An off-centre donor in a parabolic wire and a parallel magnetic field

The confinement has ω_x = 0.5 and ω_y = 0.5, and B = 2 lies along z. In effective atomic units and without spin, H = ½(p + A)² + 0.125(x − 0.5)² + 0.125y² − 1/r, with A = (−y, x, 0). Enclose E, the lowest level with even parity under z → −z, in the 3D continuum.

Bounds, including intermediate ones, are rounded outwards (lower ones down, upper ones up). Gaps and percentages come from the printed numbers.

Expanded, H = H₀ − 1/r with H₀ = ½p² + 0.625ρ² − 0.125x + L_z + 0.03125, where ρ² = x² + y². Its normal modes have Ω⁴ − 4.5Ω² + 0.0625 = 0, or Ω = 0.1180 and 2.118, and motion along z is free. So its spectrum in the sector starts at E₀ ≈ 1.118.

By the diamagnetic inequality, 0.345(p + A)² − 1/r ≥ −0.5/0.69. The rest of H is at least 0.416, so E ≥ −0.309. Giving 0.09p² to the attraction puts its level n = 1 at −0.5/0.18. Then H₀ − 0.09p² has Ω⁴ − 4.05Ω² + 0.000625 = 0, or Ω = 0.01242 and 2.012; and a classical minimum of −0.225, so it's at least 0.787. Together, E ≥ −1.991. From above, the trial function e^(−λr) with nℓ, m = 1s, 0 has ⟨H⟩ = 0.5λ² − λ + 0.03125 + 1.25/λ², and λ = 1.6 gives E ≤ 0.200.

To prove E ≥ ε, show that H − ε has no negative eigenvalue. For a share t of the kinetic energy, write H − ε = [t(p² + λ²)/2 − 1/r] + W. The bracket is diagonal in the Sturmians, which are Coulomb functions with the common exponent λ and ⟨1/r⟩ = 1. Its entries are tλn − 1, with n = radial nodes + ℓ + 1, so only the first few are negative. If W ≥ 0, then W ≥ WP(PWP)⁻¹PW for any projector P (Aronszajn), and with P on a few Sturmians that leaves a finite matrix. For one function φ, with w = ⟨s, Wφ⟩ on each Sturmian s, the determinant changes sign, so that one negative eigenvalue is lifted, if ⟨φ, Wφ⟩ + Σw²/(tλn − 1) < 0. Sturmians left out of a table have w = 0.

Take t = 0.17, λ = 4 and ε = −0.49. Then H₀ − 0.085p² has Ω⁴ − 4.075Ω² + 0.00140625 = 0, or Ω = 0.0185774 and 2.01858; and a classical minimum of −17/120, so it's at least 0.87691. That is at least ε + tλ²/2 = 0.87, so W ≥ 0. For the single Sturmian φ with nℓ, m = 1s, 0, which L_z annihilates,
  Wφ = [3.32/r − 7.47875 + 0.625ρ² − 0.125x]φ.
The table has each operator's element between s and φ at λ = 1. By scaling, w is their sum with the weights −7.47875/4 ≈ −1.8697, 0.625/4³ ≈ 0.0097656 and −0.125/4² = −0.0078125, plus 3.32 for s = φ.
s (nℓ, m) | overlap | ρ² | x | w | tλn − 1 | w²/(tλn − 1)
1s, 0 | 1 | 2 | 0 | 1.470 | −0.32 | −6.753
2s, 0 | −√2/2 | −3√2 | 0 | 1.281 | 0.36 | 4.558
2p, 1 | 0 | 0 | −1 | 0.007813 | 0.36 | 1.7e-4
2p, −1 | 0 | 0 | 1 | −0.007813 | 0.36 | 1.7e-4
3s, 0 | 0 | 2√3 | 0 | 0.03383 | 1.04 | 0.0011
3p, 1 | 0 | 0 | 1/2 | −0.003906 | 1.04 | 1.5e-5
3p, −1 | 0 | 0 | −1/2 | 0.003906 | 1.04 | 1.5e-5
3d, 0 | 0 | −√6 | 0 | −0.02392 | 1.04 | 5.5e-4
4s, 0 | 0 | −1 | 0 | −0.009766 | 1.72 | 5.5e-5
4d, 0 | 0 | 1 | 0 | 0.009766 | 1.72 | 5.5e-5
The last column and ⟨φ, Wφ⟩ = 1.470 add up to −0.72 < 0. That lifts the bracket's only negative entry, so E ≥ −0.49.

A mixture φ = Σ c·s does better, at t = 0.18, λ = 3 and ε = −0.11. Then H₀ − 0.09p² has Ω⁴ − 4.05Ω² + 0.000625 = 0, or Ω = 0.0124228 and 2.01242; and a classical minimum of −0.225, so it's at least 0.78742. That covers ε + tλ²/2 = 0.7. With ⟨X⟩ for ⟨s, Xφ⟩ at λ = 3,
  w = ⟨s, Wφ⟩ = 2.46·n·c − 4.35875⟨1⟩ + 0.625⟨ρ²⟩ − 0.125⟨x⟩, as L_z annihilates φ.
s (nℓ, m) | c | ⟨1⟩ | ⟨ρ²⟩ | ⟨x⟩ | w | tλn − 1 | w²/(tλn − 1)
1s, 0 | 8 | 3.374 | 1.064 | 0 | 5.639 | −0.46 | −69.13
2s, 0 | −3 | −3.8856 | −2.8126 | 0 | 0.4185 | 0.08 | 2.189
2p, 1 | 0 | 0 | 0 | −1.596 | 0.1995 | 0.08 | 0.4975
2p, −1 | 0 | 0 | 0 | 1.596 | −0.1995 | 0.08 | 0.4975
3s, 0 | 0 | 1.225 | 3.204 | 0 | −3.337 | 0.62 | 17.96
3p, 1 | 0 | 0 | 0 | 1.387 | −0.1734 | 0.62 | 0.048
3p, −1 | 0 | 0 | 0 | −1.387 | 0.1734 | 0.62 | 0.048
3d, 0 | 0 | 0 | −1.688 | 0 | −1.055 | 0.62 | 1.795
4s, 0 | 0 | 0 | −1.711 | 0 | −1.069 | 1.16 | 0.9851
4p, 1 | 0 | 0 | 0 | −0.3727 | 0.04659 | 1.16 | 0.0019
4p, −1 | 0 | 0 | 0 | 0.3727 | −0.04659 | 1.16 | 0.0019
4d, 0 | 0 | 0 | 1.239 | 0 | 0.7744 | 1.16 | 0.5170
5s, 0 | 0 | 0 | 0.3514 | 0 | 0.2196 | 1.7 | 0.028
5d, 0 | 0 | 0 | −0.2940 | 0 | −0.1838 | 1.7 | 0.020
Here Σ cw = 43.86 and the last column sums to −44.54. Their total is negative, so E ≥ −0.11.

Now P takes all Sturmians with n ≤ N. The upper bound is Rayleigh–Ritz's in the same shells, with its own λ, and both are checked in interval arithmetic.
N | functions | λ | t | lower | upper | gap/binding | seconds, given λ
1 | 1 | 4 | 0.17 | −0.49 | 0.20 | 0.67 | 0.01
2 | 4 | 2.6 | 0.189 | −0.07 | 0.138 | 0.20 | 0.02
3 | 10 | 3 | 0.175 | 0.040 | 0.098 | 0.056 | 0.02
5 | 35 | 3 | 0.17 | 0.0804 | 0.0861 | 0.0055 | 0.02
7 | 84 | 3 | 0.17 | 0.08451 | 0.08513 | 6.0e-4 | 0.04
10 | 220 | 3 | 0.17 | 0.084982 | 0.0850106 | 2.8e-5 | 0.2
14 | 560 | 3 | 0.17 | 0.08500306 | 0.08500391 | 8.2e-7 | 1
With E₀ ≈ 1.118033989, the binding energy obeys 1.03303007 ≤ E₀ − E ≤ 1.03303093, and relative gaps use its lower end. The earlier lower bounds fall short of the best upper one by 38% (diamagnetic inequality), 201% (shared kinetic energy), 56% (one-function projection) and 19% (mixture). For a host like InAs (mass 0.023, permittivity 15) the energy unit is 2.78 meV, so this level lies about 2.87 meV below E₀ at 1.11 T.

Perturbation theory from −1/2 adds 41/32 at first order, and −1075/192 (ℓ = 0), −9/256 (ℓ = 1) and −125/96 (ℓ = 2) at second order. Its total, −6.15, is below the best lower bound by 604% of the binding energy.

Keeping only the lowest angular momenta, at N = 10 and the same λ, with t searched afresh:
max ℓ | its weight in ψ at N = 14 (uncertified) | lower | upper
0 | 0.9684 | 0.012 | 0.129
1 | 0.0077 | 0.032 | 0.124
2 | 0.0222 | 0.0794 | 0.0888
3 | 4.8e-4 | 0.0801 | 0.0881
4 | 0.0011 | 0.08429 | 0.08544

The best Ritz function's moments (uncertified), with the first trial's in brackets, are ⟨1/r⟩ ≈ 1.43 (1.60), ⟨x²⟩ ≈ 0.323 (0.391), ⟨y²⟩ ≈ 0.312 (0.391), ⟨z²⟩ ≈ 0.577 (0.391), ⟨x⟩ ≈ 0.0854 (0) and ⟨L_z⟩ ≈ −0.00762 (0).

Other levels, bounded the same way:
sector | level | lower | upper | level − E ≥ | ≤
odd in z | 1 | 0.8176 | 0.8270 | 0.7325 | 0.7420

The sector's lowest level of H + gx is concave in g, and its slope is the mean ⟨x⟩. So the chords between lower bounds at ±g and E ≤ 0.08500391 enclose that mean.
g | lower at g | lower at −g | mean ≥ | ≤
0.04 | 0.08786131 | 0.08102379 | 0.071 | 0.100
0.004 | 0.08533888 | 0.08465604 | 0.0837 | 0.0870
0.0004 | 0.08503715 | 0.08496886 | 0.0831 | 0.0877